SiH₃ torsion in (difluoromethyl)silane: the A–E splitting

The SiH₃ group of (difluoromethyl)silane (SMILES FC(F)[SiH3]) turns about its Si–C bond. In cm⁻¹, on 2π-periodic functions,

H = −3.11 d²/dφ² + V, V = 646(1 − cos 3φ)/2 + 3(1 − cos 6φ)/2.

V was fitted to MP2/def2-TZVPP energies along a relaxed scan, and F = 3.11 comes from the reduced moment of inertia; the rounded numbers define H.

H mixes the waves exp(imφ) only within a class of m modulo 3. Let E_A and E_E be the lowest levels for m ≡ 0 and m ≡ 1, and bound δ = E_E − E_A. All claims are about this model, not about experiment.

Bounds, including derived ones, are rounded outwards (lower ones down, upper ones up). Widths, ratios and the difference of two Ritz values come from the printed numbers.

With c = cos 3φ, V = 326 − 323c − 3c² ≥ 0. The positive function exp(bc) has local energy Hψ/ψ = V + 27.99(bc − b²(1 − c²)). At b = 2.3 that is 177.9329 − 258.623c + 145.0671c², least at c = 0.891, so by Barta's inequality both levels are at least 62.66.

In plane waves the diagonal is 3.11m² + 324.5, and m is coupled to m ± 3 by −161.5 and to m ± 6 by −0.75. For E_E keep the 5 waves m = −5, −2, 1, 4, 7, whose diagonal entries are 402.25, 336.94, 327.61, 374.26, 476.89. The lowest eigenvector of this block is about (0.274, 0.556, 0.630, 0.434, 0.175), and gives E_E ≤ 73.5.

Since V ≥ 0 and E_E ≤ 73.5, on the omitted waves H − E_E is at least the diagonal matrix 3.11m² − 73.5, which is 125.54 at m = −8, 237.5 at m = 10, 302.81 at m = −11 and 452.09 at m = 13, and larger beyond. Eliminating them (a Schur complement) therefore takes at most Σₘ H_am H_mb/(3.11m² − 73.5) from the block, as a matrix in a and b. The corners lose 161.5²/125.54 + 0.75²/302.81 = 207.76 at m = −5 and 161.5²/237.5 + 0.75²/452.09 = 109.82 at m = 7; the off-diagonal entries beside them lose 0.965 and 0.510, and the diagonal loses 0.00448 at m = −2 and 0.00237 at m = 4. With 34.5 subtracted from its diagonal, the lowered block has the positive pivots 160.0, 137.5, 101.6, 80.12, 0.088. So E_E ≥ 34.5.

Keeping more waves of least |m| in each class gives (fewer than 3 do not bound δ, and are left out):

waves | E_A | E_E | δ | width/final δ | time
3 | [−9846, 110] | ≤ 111.8 | no bound | – | 5 ms
5 | [50.6, 72.4] | [34.5, 73.5] | [−38, 23] | 1.0×10⁷ | 20 ms
7 | [65.4, 66.6] | [65.0, 66.8] | [−1.6, 1.4] | 510000 | 30 ms
9 | [65.953, 65.991] | [65.941, 66.008] | [−0.05, 0.06] | 19000 | 40 ms
11 | [65.96565, 65.96645] | [65.9654, 65.9671] | [−0.0011, 0.0015] | 450 | 60 ms
13 | [65.965848, 65.965860] | [65.965851, 65.965876] | [−0.9×10⁻⁵, 2.8×10⁻⁵] | 6.3 | 90 ms
15 | [65.965850821, 65.965850907] | [65.96585663, 65.96585686] | [5.72×10⁻⁶, 6.04×10⁻⁶] | 0.055 | 100 ms
17 | [65.96585083470, 65.96585083518] | [65.9658566687, 65.9658566702] | [5.8335×10⁻⁶, 5.8355×10⁻⁶] | 0.00034 | 100 ms
19 | [65.965850834767, 65.965850834770] | [65.965856668945, 65.965856668952] | [5.834175×10⁻⁶, 5.834185×10⁻⁶] | 1.7×10⁻⁶ | 200 ms

With 3 waves the omitted floor, 77.75 at |m| = 5, is not above the rounded upper bound 111.8, so E_E has no Schur bound. Barta's bound misses E_A by 3.3, or 570000 times δ, and the Schur bound overtakes it with 7 waves. The two levels' brackets separate with 15 waves. The difference of two Ritz values is no bound: with 13 waves it is 1.6×10⁻⁵. For (difluoromethyl)silane the splitting is 174.90 to 174.91 kHz, 1.88×10⁻⁶ of the free rotor's value 3.11 cm⁻¹.

Changing one thing at a time:

change | waves | E_A | δ | lower end/5.834175×10⁻⁶
SiD₃ (F = 1.71) | 23 | [49.283, 49.284] | [6.147×10⁻⁹, 6.149×10⁻⁹] | 0.00105
SiT₃ (F = 1.25) | 27 | [42.266, 42.267] | [6.954×10⁻¹¹, 6.955×10⁻¹¹] | 1.19×10⁻⁵
cos 6φ term dropped | 19 | [65.434, 65.435] | [6.06754×10⁻⁶, 6.06756×10⁻⁶] | 1.04
coefficient 646 lowered to 550 | 17 | [60.801, 60.802] | [2.269×10⁻⁵, 2.270×10⁻⁵] | 3.89
coefficient 646 raised to 740 | 19 | [70.665, 70.666] | [1.681×10⁻⁶, 1.682×10⁻⁶] | 0.288

Without the term in cos 6φ H is Mathieu's operator with q = 646/27.99 ≈ 23.0797. The deep-well formula 167.94·√(2/π)·q^(3/4)·exp(−4√q) gives 6.366×10⁻⁶, which is 1.05 times the certified 6.06754×10⁻⁶.

Gaps and ratios use the printed bounds unless stated. Intermediate decimals and uncertified values are each rounded from full precision. The final splitting is the row with 19 waves.